Casimir bounds for spins 1 on a 12-site fragment of the square lattice

All 12 sites have spin s = 1. H = Σ J Sᵢ·Sⱼ over 15 bonds:
J = 2 on 1–5, 2–3, 3–4, 4–5, 5–6, 7–8, 8–9, 9–10, 10–11, 10–12
J = 1 on 3–8, 4–9, 5–10, 6–11
J = −1 on 2–7
Bound E₀, the lowest of its 531,441 energies, by splitting H into solvable pieces.

Bounds are rounded outwards (lower ones down, upper ones up). Gaps, the slack and its shares come from the printed numbers.

If H is a sum of pieces, E₀ is at least the sum of their lowest eigenvalues. S(A) sums the spins on the sites A, so S(A)² = Σ s(s+1) + 2Σ Sᵢ·Sⱼ. Two such spins of sizes a and b, coupled to c (written a ⊗ b → c), have S(A)·S(B) = [c(c+1) − a(a+1) − b(b+1)]/2. Images are under (1 12)(2 7)(3 8)(4 9)(5 10)(6 11).

Minimizing each bond, E₀ ≥ −10×2×1×(1 + 1) − 1×1 − 4×1×(1 + 1) = −49. That would need S₅·S(1,4,6,10) = −4×2 = −8, below its minimum −5.

A star is a site with some of its neighbours. A linear program shares the couplings among stars:
  0.5 S₅·S(1,4,6,10) ≥ −0.5×1×(4 + 1) = −2.5; likewise S₁₀·S(5,9,11,12)
  0.5 S₃·S(2,4,8) ≥ −0.5×1×(3 + 1) = −2; likewise S₈·S(3,7,9)
  1.5 S₅·S(1,4,6) ≥ −1.5×1×(3 + 1) = −6; likewise S₁₀·S(9,11,12)
  1.5 S₃·S(2,4) ≥ −1.5×1×(2 + 1) = −4.5; likewise S₈·S(7,9)
  −S₂·S₇ ≥ −1×1 = −1
  S₄·S₉ ≥ −1×(1 + 1) = −2
  S₆·S₁₁ ≥ −1×(1 + 1) = −2
Pairs in several pieces get their full J: 1.5 + 0.5 = 2 on 1–5, 2–3, 3–4, 4–5, 5–6; 2×0.5 = 1 on 3–8, 5–10 (and pairs equivalent by symmetry). So E₀ ≥ −2×2.5 − 2×2 − 2×6 − 2×4.5 − 1 − 2 − 2 = −35. Bicliques such as S(2,8)·S(3,7) gain nothing.

S(A)², S(B)² and S(A)·S(B) commute, so mixed pieces are solvable too, bonded or not:
  −(2/3) S₂·S(4,7,8,9) + (1/4) S(4,7,8,9)² is least at 1 ⊗ 1 → 2: −(2/3)×1 + (1/4)×2 = −1/6 [2 images]
  (1/2) S₃·S(2,4,7,8) + (1/12) S(2,4,7,8)² is least at 1 ⊗ 3 → 2: (1/2)×(−4) + (1/12)×12 = −1 [2 images]
  (1/2) S₅·S(1,4,6,10) ≥ −(1/2)×1×(4 + 1) = −5/2; likewise S₁₀·S(5,9,11,12)
  (3/2) S₅·S(1,4,6) ≥ −(3/2)×1×(3 + 1) = −6; likewise S₁₀·S(9,11,12)
  (5/6) S₃·S(2,4) ≥ −(5/6)×1×(2 + 1) = −5/2; likewise S₈·S(7,9)
  (1/6) S₃·S₄ ≥ −(1/6)×1×(1 + 1) = −1/3; likewise S₈·S₉
  −(2/3) S₃·S₉ ≥ −(2/3)×1×1 = −2/3; likewise S₄·S₈
  S₆·S₁₁ ≥ −1×(1 + 1) = −2
Pairs in several pieces get their full J: 3/2 + 1/2 = 2 on 1–5, 4–5, 5–6; 5/6 + 2×1/2 + 1/6 = 2 on 2–3, 3–4; 1/2 + 1/6 − 2/3 = 0 on 2–4, 2–8, 2–9, 3–9; 2×1/6 − 2×2/3 = −1 on 2–7; 2×1/2 = 1 on 3–8, 4–9, 5–10 (and pairs equivalent by symmetry). Subtract the squares' s(s+1) terms, (8/3)×2 = 16/3. So E₀ ≥ −2×1/6 − 2×1 − 2×5/2 − 2×6 − 2×5/2 − 2×1/3 − 2×2/3 − 2 − 16/3 = −101/3.

Any state's mean energy bounds E₀ from above. A collinear state with 3, 5, 7, 9, 11, 12 down frustrates 2–7 and gives −10×2 − 4×1 + 1 = −23. In a coupled state Sᵢ acts as gᵢS(A) (projection theorem), with g = 1 at first. Joining A to B adds the energy K times the product S(A)·S(B), where K = Σ J gᵢgⱼ over the bonds between them:
  Align S(1,6) to 2: g = 1/2.
  Align S(2,4) to 2: g = 1/2.
  Align S(7,9) to 2: g = 1/2.
  Align S(11,12) to 2: g = 1/2.
  S(7,9) with S₈, 2 ⊗ 1 → 1: product (2 − 6 − 2)/2 = −3, K = 2×2×(1/2) = 2, energy −6; g scales by (6 − 3)/2 = 3/2 and −1/2.
  S(7,8,9) with S(11,12), 1 ⊗ 2 → 3: product (12 − 2 − 6)/2 = 2, K = 0, energy 0; g scales by (2 + 2)/12 = 1/3 and 2/3.
  S(7,8,9,11,12) with S₁₀, 3 ⊗ 1 → 2: product (6 − 12 − 2)/2 = −4, K = 2×(1/4) + 2×2×(1/3) = 11/6, energy −22/3; g scales by (12 − 4)/6 = 4/3 and −1/3.
  S(2,4) with S₃, 2 ⊗ 1 → 1: product (2 − 6 − 2)/2 = −3, K = 2×2×(1/2) = 2, energy −6; g scales by (6 − 3)/2 = 3/2 and −1/2.
  S₅ with S(7…12), 1 ⊗ 2 → 3: product (12 − 2 − 6)/2 = 2, K = 1×(−1/3) = −1/3, energy −2/3; g scales by (2 + 2)/12 = 1/3 and 2/3.
  S(1,6) with S(5,7…12), 2 ⊗ 3 → 1: product (2 − 6 − 12)/2 = −8, K = 2×2×(1/3)×(1/2) + 1×(8/27)×(1/2) = 22/27, energy −176/27; g scales by (6 − 8)/2 = −1 and 2.
  S(1,5…12) with S(2,3,4), 1 ⊗ 1 → 0: product (0 − 2 − 2)/2 = −2, K = 2×(2/3)×(3/4) − 1×(4/9)×(3/4) + 1×(−1/2)×(−8/27) + 1×(4/9)×(3/4) = 31/27, energy −62/27.
So E₀ ≤ −2×6 − 22/3 − 2/3 − 176/27 − 62/27 = −778/27, with S = 0.

method | certified E₀ | relative gap to −30.425
15 bonds | ≥ −49.000 | 61%
+ 42 stars | ≥ −35.000 | 15%
+ 4 bicliques | ≥ −35.000 | 15%
15 pieces as above | ≥ −33.667 | 11%
best mixed pieces found on pairs, ≤ 6 connected sites, stars or bicliques (0.4 s) | ≥ −33.564 | 10%
SDP, ⟨O†O⟩ ≥ 0 for O linear in the spins (36 moments, <0.1 s) | ≥ −46.514 | 53%
SDP, O quadratic (1167 moments, 2 s) | ≥ −30.827 | 1.3%
collinear | ≤ −23.000 | 24%
coupled | ≤ −28.814 | 5.3%
matrix-product state (80 multiplets kept, S = 0, 1 s) | ≤ −30.425 | 0

Uncertified ⟨Sᵢ·Sⱼ⟩, averaged over images, in the matrix-product state (coupled state in brackets): −1.386 (−1.333) on 1–5, −1.635 (−1.500) on 2–3, −0.290 (−0.667) on 2–7, −1.187 (−1.500) on 3–4, −0.604 (−0.296) on 3–8, −1.176 (−1.000) on 4–5, −1.168 (−0.667) on 4–9, −1.282 (−1.333) on 5–6, −0.887 (−0.667) on 5–10, −1.393 (−1.185) on 6–11. The last split's slack, −30.425 + 33.667 = 3.242, divides among its pieces by how far their means in that state (from unrounded correlations) exceed their minima:
piece | mean | minimum | share with images
−(2/3) S₂·S(4,7,8,9) + 0.25 S(4,7,8,9)² | 0.27 | −1/6 | 27%
S₆·S₁₁ | −1.39 | −2 | 19%
1.5 S₅·S(1,4,6) | −5.767 | −6 | 14%
−(2/3) S₃·S₉ | −0.51 | −2/3 | 10%
(5/6) S₃·S(2,4) | −2.35 | −2.5 | 9%
0.5 S₅·S(1,4,6,10) | −2.366 | −2.5 | 8%
(1/6) S₃·S₄ | −0.20 | −1/3 | 8%
0.5 S₃·S(2,4,7,8) + (1/12) S(2,4,7,8)² | −0.933 | −1 | 4%
Rounding makes the shares total 99%.